Ground state of a quantum tree with five Dirichlet ends

The wires are AC, DE, EF, FH, HI, JM, DO, EO, KO, KO of length 1; AB, AD, FG, IJ, IK, JL, HO of length 2. On each, the Hamiltonian is −d²/dx². At an end marked O, ψ = 0. At the vertices A to M, ψ is continuous and its outgoing slopes add up to zero. Bound the lowest level λ₁.

Bounds are rounded outwards (lower ones down, upper ones up), and the tabulated energies are rounded up. Gaps come from the printed bounds.

The total length is 24, and cutting AB, AC, AD, FG, IJ, JL or JM would isolate a part from O, so rearrangement onto an interval with one free end gives λ₁ ≥ π²/2304 ≥ 0.00428.

The torsion function w solves −w″ = 1. Its vertex values, named after the vertices, obey Σ(own − neighbour's)/ℓ = Σℓ/2, summed over a vertex's wires, of lengths ℓ:

4A − B − 2C − D = 5
−A + B = 2
−2A + 2C = 1
−A + 5D − 2E = 4
−2D + 6E − 2F = 3
−2E + 5F − G − 2H = 4
−F + G = 2
−2F + 5H − 2I = 4
−2H + 4I − J − K = 5
−I + 4J − L − 2M = 5
−I + 5K = 4
−J + L = 2
−2J + 2M = 1

So (A, B, C, D, E, F, G, H, I, J, K, L, M) = (1764, 2024, 1829, 724, 668, 1085, 1345, 1112, 1435, 2475, 391, 2735, 2540)/130.

wire | ℓ | w, with x from the first end | maximum | ∫w | ∫w²
AB | 2 | 882/65 + 2x − x²/2 | 15.57 at B | 29.8051 | 444.88
AC | 1 | 882/65 + x − x²/2 | 14.07 at C | 13.9026 | 193.30
AD | 2 | 882/65 − 3x − x²/2 | 13.57 at A | 19.8051 | 206.83
DE | 1 | 362/65 + 9x/130 − x²/2 | 5.572 at x = 9/130 | 5.4372 | 29.58
EF | 1 | 334/65 + 241x/65 − x²/2 | 217/26 at F | 6.8256 | 47.45
FG | 2 | 217/26 + 2x − x²/2 | 269/26 at G | 755/39 | 188.10
FH | 1 | 217/26 + 46x/65 − x²/2 | 8.597 at x = 46/65 | 128/15 | 72.82
HI | 1 | 556/65 + 194x/65 − x²/2 | 287/26 at I | 9.8795 | 98.12
IJ | 2 | 287/26 + 5x − x²/2 | 495/26 at J | 1199/39 | 483.30
IK | 2 | 287/26 − 196x/65 − x²/2 | 287/26 at I | 14.7128 | 119.03
JL | 2 | 495/26 + 2x − x²/2 | 547/26 at L | 1589/39 | 830.73
JM | 1 | 495/26 + x − x²/2 | 254/13 at M | 19.3718 | 375.29
DO | 1 | 362/65 − 659x/130 − x²/2 | 5.569 at D | 2.8679 | 10.81
EO | 1 | 334/65 − 603x/130 − x²/2 | 5.138 at E | 2.6526 | 9.24
HO | 2 | 556/65 − 213x/65 − x²/2 | 8.554 at H | 9.2205 | 54.75
KO | 1 | 391/130 − 163x/65 − x²/2 | 3.008 at K | 1.5872 | 3.27
KO | 1 | 391/130 − 163x/65 − x²/2 | 3.008 at K | 1.5872 | 3.27

For a positive function, the least value of −w″/w is a lower bound (Barta), so λ₁ ≥ 1/max w ≥ 0.04753. As a trial state, w gives λ₁ ≤ ∫w/∫w² ≈ 237.03/3170.8, at most 0.07476.

Grounding one more vertex (ψ = 0 there) gives a lowest level of at most λ₂. The new torsion function peaks at 289/14 for A, 20.78 for B, 20.74 for C, 20.37 for D, 353/18 for E, 177/10 for F, 19.69 for G, 209/14 for H, 89/6 for I, 15.10 for J, 565/29 for K, 15.26 for L and 15.21 for M. With I grounded it has A = 77/6, B = 89/6, C = 40/3, D = 29/6, E = 11/3, F = 14/3, G = 20/3, H = 8/3, J = 8, K = 4/5, L = 10, M = 17/2 and peaks at B, so Barta gives λ₂ ≥ 0.0674.

With more digits, the energy of w is 237.035/3170.77 ≈ 0.07476, and its variance is 24/3170.77 − 0.07476² ≈ 0.00198. Temple's inequality needs λ₂ above that energy, so 0.0674 is of no use with w. Each further step solves −v″ = w and replaces w by v. The table gives its energy and variance, and Temple's bound both with λ₂ ≥ 0.0674 and with λ₂ ≥ 0.0886, which an exact count of levels proves.

step | upper | variance | lower, with 0.0674 | with 0.0886 | smaller gap/upper | time so far
1 | 0.07476 | 0.00198 | no bound | no bound | – | <1 ms
2 | 0.06948 | 9.41×10⁻⁵ | no bound | 0.06455 | 7.1% | 3 ms
3 | 0.068363 | 2.962×10⁻⁵ | no bound | 0.06689 | 2.2% | 5 ms
4 | 0.067822 | 1.57×10⁻⁵ | no bound | 0.06706 | 1.1% | 8 ms

With the bound on λ₂ at 1.31 times the last energy, this converges slowly. On a wire of length ℓ, a solution of energy k² is fixed by its end values, which allows an exact count. The number of levels below k² is Σ⌊kℓ/π⌋ plus the number of negative Gaussian pivots of the vertex matrix with diagonal Σ cot kℓ and off-diagonals −1/sin kℓ.

Here every kℓ is below π, so only the pivots count.

k | pivots, A to M | count
0.259 | 7.28, 1.19, 0.700, 4.87, 8.19, 7.44, 1.21, 6.32, 4.87, 6.45, 8.36, 1.11, 2.1×10⁻⁵ | 0
0.2591 | 7.28, 1.19, 0.699, 4.86, 8.19, 7.44, 1.21, 6.32, 4.87, 6.44, 8.35, 1.11, −0.00098 | 1

The count alone gives 0.067081 ≤ λ₁ ≤ 0.067133.